Onsager's bound for 30 ions in an anisotropic harmonic trap

30 classical point ions move in three dimensions, each of charge q = 1. A pair at distance r has the energy qq′/r, and the trap gives each particle (x² + 9y² + 16z²)/2. Enclose the lowest energy E₀.

Bounds are rounded outwards (lower ones down, upper ones up), and the balanced spring constants down. Gaps come from the printed bounds.

Onsager's idea is to smear each charge over a ball of radius a. By Newton's theorem that can only lower the repulsions, and it adds the self-energy 3q²/(5a). The result is a charged fluid, whose energy is convex in its density, so it can't lie below the fluid's equilibrium.

The fluid. A uniform ellipsoid with charge Q = 30 cancels the trap if its semi-axes have the product 3Q/26 = 45/13 and its depolarizing factors are 1/26, 9/26 and 8/13. The semi-axes X, Y, Z = 5.22484, 1.07615, 0.61564 balance spring constants of 0.99999, 8.99994, 15.99984, just below the true ones, which keeps the bound valid. Its energy is 0.9Q² R_F(X², Y², Z²) = 810 × 0.486510 ≈ 394.07, with Carlson's elliptic integral.

Smearing also raises a particle's trap energy by (13/5)qa². The two costs are least at a³ = (3/26)q, when the ball has the fluid's density, and then total 0.9q²/a. So a = 0.4868, and with the unrounded a each particle costs 1.84867. Subtracting 55.46 gives E₀ ≥ 338.61.

The best of 300 numerical descents gives 338.61 ≤ E₀ ≤ 340.24. Smearing adds 1.422 to each of its second moments Σqx², which the table compares with the fluid's.
axis | fluid's edge | farthest particle | fluid's moment | crystal's | smeared crystal's
x | 5.22 | 4.44 | 163.8 | 160.1 | 161.5
y | 1.08 | 0.69 | 6.949 | 5.819 | 7.241
z | 0.62 | 0.35 | 2.274 | 0.8940 | 2.316

Overlapping balls account for 12.6% of the gap (uncertified, from unrounded values): 61 pairs within 0.97, the closest at 0.72. The rest is the smeared crystal's energy above the fluid's. Relative to the correlation energy, 53.83, by which the crystal undercuts the 394.07 of the fluid, the gap is 3.0%. Other shapes, each at its best size, do no better:
smearing | lower bound | gap
hollow spheres | 335.84 | 8.2%
Gaussian clouds | 336.73 | 6.5%

By the virial theorem the trap holds a third of E₀, so in any ground state its energy is between 112.87 and 113.42.